Pairing of 37 active spin-½ atoms in shells of a circular trap: quasi-spin bounds

Above three frozen levels, the model keeps four levels at ε = 0, 1, 2, 3 (in model units), with room for 4, 5, 6, 7 time-reversed pairs. Of the 37 spin-½ atoms, one in level 4 stays unpaired (seniority 1), and its fixed energy 3 is left out. With p_j pairs in level j, and S₊ = Σ S_j₊ creating a pair in any state,
H = 2 p₂ + 4 p₃ + 6 p₄ − G S₊S₋, G = 0.8.
Bound the lowest energy E in this sector.

Bounds are rounded outwards (lower ones down, upper ones up), and the terms that go into them to the safe side. Gaps come from the printed numbers, unless stated otherwise.

Blocking leaves Ω = 4, 5, 6, 6 places for 18 pairs. The levels are quasi-spins 2, 5/2, 3, 3, with S_j₊S_j₋ = p_j(Ω_j − p_j + 1). The Fermi sea p = (4, 5, 6, 3) gives E ≤ 52 − 0.8·(4·1 + 5·1 + 6·1 + 3·4) = 30.4. The total quasi-spin is ≤ 21/2, so its Casimir gives S₊S₋ ≤ 18·4 = 72 and E ≥ 52 − 0.8·72 = −5.6. The state φ that attains 72 fills each level to 6/7, and has energy (6/7)·70 − 57.6 ≤ 2.40.

Hole pairs as bosons. The full levels have Σ 2ε_jΩ_j = 70, and S₊S₋ = S₋S₊ + 15. Since Ω_j − p_j ≥ S_j₋S_j₊/Ω_j, Cauchy–Schwarz shows that each of the 3 missing pairs takes away at most z, for any z > 6 with G Σ Ω_j/(z − 2ε_j) ≤ 1. At z = 20.405 that sum is 0.8·(4/20.405 + 5/18.405 + 6/16.405 + 6/14.405) < 1, so E ≥ 70 − 12 − 3·20.405 ≥ −3.22.

Schur complement. The state φ draws 18 of 21 places without replacement, so its energy variance is (18·3/20)·[332/21 − (70/21)²] ≤ 12.686. Orthogonal to φ the quasi-spin is ≤ 19/2, so S₊S₋ ≤ 17·3 and H ≥ 52 − 0.8·51 = 11.2. The lower root of (2.4 − E)(11.2 − E) = 12.686 gives E ≥ 1.13.

Two-level pieces. Write H as a sum of three pieces, each with one step of the spectrum and a share of G, so that E is at least the sum of their minima. With q pairs above level k, a piece is tridiagonal in q, for two quasi-spins that Perron–Frobenius makes maximal.
k | piece | quasi-spins | q | lowest ≥
1 | 2 q − 0.192 S₊S₋ | 2, 17/2 | 14 to 17 | 14.994
2 | 2 q − 0.296 S₊S₋ | 9/2, 6 | 9 to 12 | −1.146
3 | 2 q − 0.312 S₊S₋ | 15/2, 3 | 3 to 6 | −12.548
Piece 1 has diagonal (16.48, 20.208, 24.704, 29.968) and off-diagonal −0.192·(√180, √192, √102). Shifted by −14.994, its pivots are 1.49, 0.749, 0.256, 0.27 > 0.
Piece 2 has diagonal (4.68, 6.384, 9.272, 13.344) and off-diagonal −0.296·(√270, √352, √252). Shifted by 1.146, its pivots are 5.83, 3.47, 1.53, 0.049 > 0.
Piece 3 has diagonal (−2.424, −4.48, −5.288, −4.848) and off-diagonal −0.312·(√180, √280, √234). Shifted by 12.548, its pivots are 10.1, 6.34, 2.96, 0.0021 > 0.
Summing all three, E ≥ 1.300.

Barta. No off-diagonal element of H is positive, so E is at least the least local energy Hψ/ψ of any ψ > 0. With the amplitude Π x_j^p_j on each placement of the 18 pairs, Hψ/ψ = Σ 2ε_j p_j − G[18 + (Σ p_j/x_j)(Σ (Ω_j − p_j) x_j)]. For x = 1, 0.902, 0.804, 0.706, the five lowest of the 20 fillings p and the highest are
(4, 5, 6, 3): 52 − 0.8·(18 + 21.2553·2.118) ≥ 1.585
(4, 5, 3, 6): 58 − 0.8·(18 + 21.7732·2.412) ≥ 1.586
(4, 2, 6, 6): 64 − 0.8·(18 + 22.1786·2.706) ≥ 1.587
(1, 5, 6, 6): 70 − 0.8·(18 + 22.50451·3) ≥ 1.589
(3, 3, 6, 6): 66 − 0.8·(18 + 22.2873·2.804) ≥ 1.605
(2, 5, 6, 5): 64 − 0.8·(18 + 22.0881·2.706) ≥ 1.783
So E ≥ 1.585.

The projected BCS state (S₁₊ + 0.9 S₂₊ + 0.8 S₃₊ + 0.7 S₄₊)¹⁸|blocked⟩/18! has a squared norm of about 1.52, the t¹⁸ coefficient of (1 + t)⁴ (1 + 0.81 t)⁵ (1 + 0.64 t)⁶ (1 + 0.49 t)⁶. It has ⟨p⟩ ≈ 3.61, 4.40, 5.11, 4.88 and, from unrounded values, Σ 2ε_j⟨p_j⟩ ≤ 58.52043 and ⟨S₊S₋⟩ ≥ 71.07053, so E ≤ 58.52043 − 0.8·71.07053 ≤ 1.6641. Barta's least and greatest local energies Hψ/ψ for a converged ψ > 0 (20 components, 7 ms) give 1.6635 ≤ E ≤ 1.6636, with ⟨p⟩ ≈ 3.61, 4.40, 5.11, 4.88. That upper bound is a gain of 28.7364 on the sea, of which this projected state misses 0.0017%.

The column G = 0.8 gives the gap from each lower bound above to 1.6636, as a share of that gain. The other two use their own gains, and retuned, unrounded bounds.
method | G = 0.2 | G = 0.8 | G = 3.2 | time
Casimir | 147% | 25% | 5.7% | <1 ms
bosons | 39% | 17% | 4.7% | 40 ms
Schur | 91% | 1.9% | 0.019% | <1 ms
two-level pieces | 20% | 1.3% | 0.072% | 20 ms
Barta | 5.7% | 0.27% | 0.015% | 10 ms